Josephson array at offset charge 2/5 on the face-centred cubic lattice: moment bootstrap

On the infinite face-centred cubic lattice, each site has a phase θ and an integer charge n = −i∂/∂θ. A site has 12 neighbours. With ν = n − 2/5 and θ_ij = θ_i − θ_j,
H = ½ Σ ν_i² − 0.02 Σ_⟨ij⟩ cos θ_ij.
Bound the ground-state energy per site, e.

Bounds and proved ranges are rounded outwards (lower ends down, upper ends up). Gaps come from the rounded bounds.

A first lower bound is an uncertainty relation. Let C + iS = 0.02 Σ_j exp i(θ − θ_j) around a site, so that C² + S² ≤ 0.0576. For A = ν − i(0.9)S, A†A ≥ 0 reads ν² ≥ 0.9C − 0.81S². A site's energy is at least ½ν² − ½C ≥ 0.405C² − 0.05C − 0.023328, so e ≥ −0.025. Using instead ν² ≥ 0.16 and C ≤ 0.24 gives −0.04.

Trial states give the upper bounds 0.07747 from a mean-field product with ⟨n⟩ = 0.13 and |⟨exp iθ⟩| = 0.39; 0.07724 from a product of clusters of 4 sites.

The bootstrap works with the moments of a large periodic lattice's ground state, which stays a ground state when averaged over the space group, complex conjugation and the global phase. Let 1 be a neighbour of site 0, with a prime for another such neighbour, and average over the choices. Products are Weyl-ordered. Then
e = ½⟨ν²⟩ − 0.12⟨cos(θ₀ − θ₁)⟩.
Minimizing this under constraints that the ground state obeys gives a lower bound. For any operators O, the matrix ⟨O†O′⟩ is positive (positivity), and ⟨[H, O]⟩ = 0 (stationarity). As no O can lower the energy, the matrix G(O, O′) = ½⟨O†[H, O′] + O′†[H, O]⟩ is positive too (stability). For example,
⟨[H, ν₀ exp i(θ₀ − θ₁)]⟩ = −0.01 − 0.11⟨cos(θ₁ − θ₁′)⟩ − ⟨ν₀ν₁ cos(θ₀ − θ₁)⟩ + ⟨ν₀² cos(θ₀ − θ₁)⟩ + 0.01⟨cos(2θ₀ − 2θ₁)⟩ + 0.11⟨cos(2θ₀ − θ₁ − θ₁′)⟩ = 0
G(exp(iθ), exp(iθ)) = 1/2 + ⟨ν⟩
G(exp(−iθ), exp(−iθ)) = 1/2 − ⟨ν⟩
G(exp i(θ₀ − θ₁), exp i(θ₀ − θ₁)) = 1

The first rung is positivity for the operators 1, ν₀, and ν_j and exp ±iθ_0j for the 12 neighbours j of site 0. Later rungs add stationarity and stability, which grow with the moments in use, and these groups of operators (not counting any that the first rung has):
phases (13 operators): exp iθ within one step
doubles (24 operators): exp 2iθ_ij on bonds at site 0
kicks (148 operators): exp iθ_i times 1, ν_i, ν_j or exp iθ_ij, and adjoints, on the same bonds
currents (48 operators): ν_i exp ±iθ_ij there
integers: ⟨O†N(N − 1)O′⟩ is positive for phase factors O, as N = n₀ or n₀ + n_j is a whole number
Each dual certificate is checked in interval arithmetic. Its residual is controlled by a priori bounds from ⟨ν²⟩ ≤ 0.41, which holds because e is at most the energy of n = 0.

Each row keeps the earlier constraints. Where there was a choice, the first column shows the gap that each candidate would leave, and the best was taken. Gaps to 0.07724 are relative to the best trial state's gain over the state n = 0, which is 0.08 − 0.07724 = 0.00276.
gap if added | added | moments | largest matrix | e ≥ | gap | seconds (other candidates excluded)
– | first rung | 20 | 38 | −0.00977 | 3153% | 0.02
phases 3153%, doubles 3096%, kicks 2866%, currents 2866%, integers 918%, stationarity 3153%, stability 3153% | integers | 178 | 38 | 0.05189 | 918% | 0.1
phases 847%, doubles 831%, kicks 219%, currents 258%, stationarity 839%, stability 918% | kicks | 201 | 74 | 0.07119 | 219% | 0.4
phases 219%, doubles 219%, currents 196%, stationarity 180%, stability 219% | stationarity | 201 | 74 | 0.07226 | 180% | 0.3
phases 180%, doubles 180%, currents 180%, stability 178% | stability | 223 | 74 | 0.07232 | 178% | 0.5
phases 178%, doubles 178%, currents 178% | currents | 227 | 86 | 0.07233 | 178% | 0.6
phases 178%, doubles 178% | doubles | 232 | 110 | 0.07234 | 178% | 1
– | phases | 232 | 110 | 0.07234 | 178% | 1
The last rung has 13 stationarity equations. Its gap is 2863% without integers, 194% without stationarity, 179% without stability and still 178% without any one of currents, kicks, doubles or phases.

Some optimal moments of the first and last rungs follow. They are uncertified, and quantities at an optimum use their unrounded values. Extremizing a moment on the last rung, with the energy held below the best trial state's, proves a range for it. A dash marks a first-rung moment that isn't in e.
moment | first rung | last rung | proved range
⟨ν⟩ | – | −0.21 | −0.39 to −0.04
⟨ν²⟩ | 0.023 | 0.204 | 0.166 to 0.246
⟨cos(θ₀ − θ₁)⟩ | 0.18 | 0.25 | 0.05 to 0.38
⟨ν₀ν₁⟩ | – | 0.03 | −0.05 to 0.15
⟨cos(2θ₀ − 2θ₁)⟩ | – | −0.01 | −0.06 to 0.06
The mean charge ⟨n⟩ = ⟨ν⟩ + 2/5 is strictly between 0 and 1, which excludes a Mott insulator of integer filling. In all, 0.07234 ≤ e ≤ 0.07724.

With integers, kicks, stationarity, stability and currents added, at other Josephson couplings:
factor | e ≥ | trial state's e | ⟨ν⟩
1/4 | 0.0799183 | 0.0799251 | −0.40002 to −0.39988
1/2 | 0.079639 | 0.079701 | −0.4002 to −0.3971
2 | 0.029 | 0.045 | −0.27 to 0.14
4 | −0.087 | −0.057 | −0.18 to 0.16